Effective mass along ∇z from the ground state's density, in a tetragonal lattice with space group P4₂/mcm

In the infinite continuum, H = −∇² + (∇²√ρ)/√ρ has ground state √ρ, where

ρ = 1 + 0.4 C₁ − 0.4 C₂
C₁ = cos x + cos y
C₂ = sin x sin y cos z

The coordinates are the phases of the reciprocal basis vectors, in which ∇² = ∂x² + ∂y² + 0.75∂z². For small k along ∇z the lowest band is φ|k|². Bound φ = m/m*, which is also a mean-field condensate's superfluid fraction at this density.

Bounds are rounded outwards (lower ones down, upper ones up). Percentages come from the printed numbers.

For periodic u, the state √ρ exp(iκ(z + u)) has energy κ²J, where J = ⟨ρ|∇(z + u)|²⟩ is a mean over the cell. The best u is exact to order κ², so φ = min J/0.75. Subdividing the cell proves 0.19 ≤ ρ ≤ 1.81, so φ ≥ 0.19. By Cauchy–Schwarz, any conserved current also gives a lower bound. A uniform one gives φ ≥ 1/⟨1/ρ⟩ ≥ 0.75, and straight streamlines (Leggett) the mean of each line's harmonic mean, φ ≥ 0.97. At fixed z, ρ averages to 1, so no u(z) improves on φ ≤ 1.

Any u has a residual r = ∇·ρ∇(z + u), and correcting it would lower J by exactly ⟨r (−∇·ρ∇)⁻¹ r⟩. Replacing ρ there by its extremes puts the minimum between J − R/0.19 and J − R/1.81, where R = ⟨r (−∇²)⁻¹ r⟩. These five waves are needed, with −∇²f = tf:

wave | t | mean square
f₁ = sin x sin y sin z | 2.75 | 1/8
f₂ = sin 2z | 3 | 1/2
f₃ = sin 2x sin y sin z + sin x sin 2y sin z | 5.75 | 1/4
f₄ = cos 2x sin 2z + cos 2y sin 2z | 7 | 1/2
f₅ = cos 2x cos 2y sin 2z | 11 | 1/8

∇z·∇C₁ = 0 and ∇z·∇C₂ = −0.75 f₁. So u = 0 has r = 0.3 f₁ and R = 0.3²×(1/8)/2.75 ≈ 0.004091, giving 0.9712 ≤ φ ≤ 0.9970. Next vary u in f₁.

−∇·(C₁∇f₁) = (15/8) f₃
−∇·(C₂∇f₁) = (3/16) f₂ − (7/16) f₄ + (11/16) f₅

With coefficient c₁, J = 0.75 − 0.075 c₁ + 0.34375 c₁². Near its minimum, u = 0.11 f₁ has J ≈ 0.74591 and
r = −0.0025 f₁ + 0.00825 f₂ − 0.0825 f₃ − 0.01925 f₄ + 0.03025 f₅.
Then R ≈ 0.000344 (its largest parts being 86% from f₃, 7.7% from f₄ and 3.3% from f₂), so 0.9921 ≤ φ ≤ 0.9943. The best u has the symmetry of ∇z·∇ρ, and all such waves up to a cutoff give:

symmetrized waves in u | J/0.75 ≤ | φ ≥ | φ ≤ | width/(1 − φ) | time
1 with t ≤ 2.75 | 0.9946 | 0.9921 | 0.9943 | 36% | 5 ms
3 with t ≤ 4 | 0.9946 | 0.9922 | 0.9943 | 35% | 0.8 ms
7 with t ≤ 8 | 0.99407 | 0.99369 | 0.99403 | 5.6% | 0.8 ms
16 with t ≤ 13 | 0.993982 | 0.993917 | 0.993976 | 0.98% | 0.7 ms
37 with t ≤ 23.75 | 0.9939652 | 0.9939601 | 0.9939647 | 0.076% | 1 ms
83 with t ≤ 40.75 | 0.99396382 | 0.99396344 | 0.99396378 | 0.0056% | 6 ms
183 with t ≤ 70 | 0.99396371 | 0.99396369 | 0.99396371 | 0.00033% | 8 ms

So 1.00607294 ≤ m*/m ≤ 1.00607297. Second order in ρ − 1 gives 1 − 0.004091/0.75, which is provably too high, by about 9.6% of 1 − φ. Along ∇x, φ lies in [0.90161, 0.90162], so that direction is heavier.

Changing the modulation gives:

ρ | second order | certified φ
1 + 0.2 C₁ − 0.2 C₂ | 0.99864 | [0.99860, 0.99861]
1 − 0.4 C₂ | 0.99455 | [0.99447, 0.99448]
1 + 0.4 C₁ | 1 | 1